Gap between bands −2 and −1 of a Dirac cone in a hexagonal superlattice with plane group p6mm

In the infinite plane, H = σ·p + U + mσz with p = −i∇ and

U = 0.2 C₁ − 0.1 C₂
m = 0.5
C₁ = cos x + cos y + cos(x − y)
C₂ = cos 2x + cos 2y + cos(2x − 2y)

The coordinates are the phases of the reciprocal basis vectors b₁ and b₂, the second anticlockwise of the first, and energies are in units of ħ|b₁| times the cone's velocity. Reciprocal vectors G = (h, j) have integer entries, and |G|² = h² + hj + j². Number the bands in order as …, −1, 1, …, continuing from the bare cones. Bound Δ = min E₋₁(k) − max E₋₂(k).

Bounds, including those on ‖W‖ and |k| below, are rounded outwards (lower ones down, upper ones up). Percentages and bounds on Δ come from the printed numbers.

Subdivision bounds the two entries of W = U + mσz: −0.01 ≤ 0.5 + 0.2 C₁ − 0.1 C₂ ≤ 0.91 and −1.01 ≤ −0.5 + 0.2 C₁ − 0.1 C₂ ≤ −0.09. So ‖W‖ ≤ 1.01.

H has no lowest level, so a truncated matrix A gives no bound by itself. In the window |E| < 1.1, and for |k| ≤ 0.578, an omitted wave keeps a margin d = |G| − 0.578 − 1.01 − 1.1. If every d is positive, the omitted block of H − E has an inverse between ±1/d, even while W is being switched on. So by the Schur complement, with N states kept, bands −2 and −1 lie between levels N/2 − 1 and N/2 of A − R and the same levels of A + R, where R = Σ W|p⟩⟨p|W/d over the omitted states. A bound counts only if it falls inside the window. Where a coarse search puts the edges:

states | least d | E₋₂ at M, in A | certified | E₋₁ at K, in A | certified
14 | (√3 − 0.578) − 2.11 ≈ −0.96 | −0.7542 | no bound | −0.5888 | no bound
38 | (√7 − 0.578) − 2.11 ≈ −0.04 | −0.7230 | no bound | −0.5676 | no bound
86 | (√13 − 0.578) − 2.11 ≈ 0.92 | −0.72222 | [−0.72248, −0.72196] | −0.56663 | [−0.56689, −0.56637]
170 | (√25 − 0.578) − 2.11 ≈ 2.31 | −0.72213 | [−0.72213, −0.72212] | −0.56654 | [−0.56655, −0.56654]

In A, E₋₂ is too low with 14, 38 or 86 states, and E₋₁ is too low with 14, 38 or 86 states. The lattice's symmetries, with the spin turned to match and time reversed for each reflection, leave 1/12 of the zone, a triangle with corners Γ = (0, 0), M = (1/2, 0) and K = (1/3, 1/3).

k | bare cones | E₋₂ | E₋₁
Γ | −1.00, 0 | [−0.937, −0.936] | [−0.429, −0.428]
M | −0.50, −0.50 | [−0.723, −0.722] | [−0.550, −0.549]
K | −0.58, −0.58 | [−0.749, −0.748] | [−0.567, −0.566]

A is affine in k. On a triangle, the top Ritz value of A + R in the centre's states up to band −2 is convex, and so greatest at a corner. Six triangles give E₋₂ ≤ −0.706:

corners | top Ritz value there
Γ, (1/4, 0), (1/6, 1/6) | −0.927, −0.818, −0.801
(1/6, 1/6), (1/3, 1/12), K | −0.792, −0.751, −0.713
(1/4, 0), (1/3, 1/12), (1/6, 1/6) | −0.818, −0.751, −0.806
(1/4, 0), (3/8, 0), (1/3, 1/12) | −0.817, −0.753, −0.753
(1/3, 1/12), M, K | −0.740, −0.708, −0.726
(3/8, 0), M, (1/3, 1/12) | −0.752, −0.706, −0.752

For E₋₁, add to A − R a large multiple of the projector on the centre's states up to band −2. By its rank, the least eigenvalue is still at most the level that bounds E₋₁. That is concave, and so least at a corner. Six triangles give E₋₁ ≥ −0.589:

corners | least eigenvalue there
Γ, (1/4, 0), (1/6, 1/6) | −0.432, −0.479, −0.495
(1/6, 1/6), (1/3, 1/12), (1/4, 1/4) | −0.495, −0.529, −0.549
(1/4, 0), M, (1/6, 1/6) | −0.482, −0.585, −0.496
(1/4, 1/4), (1/3, 1/12), K | −0.547, −0.537, −0.589
(1/3, 1/12), (5/12, 1/6), K | −0.544, −0.561, −0.582
(1/3, 1/12), M, (5/12, 1/6) | −0.538, −0.556, −0.563

Conversely, E₋₂ ≥ −0.72213 at M and E₋₁ ≤ −0.56654 at K, so Δ ≤ 0.15559. The slack is the distance to that, as a share of its size. Now bisect the worst cell repeatedly, each half keeping its parent's bound if that is better.

triangles | max E₋₂ ≤ | min E₋₁ ≥ | Δ ≥ | slack | time
6 + 6 | −0.706 | −0.589 | 0.117 | 25% | 1.1 s
24 + 24 | −0.72200 | −0.56663 | 0.15537 | 0.14% | 4.5 s

So 0.15537 ≤ Δ ≤ 0.15559. Discarding the cells whose bounds rule them out puts the maximum within 0.037 of M and the minimum within 0.016 of K, up to symmetry, so the gap is indirect.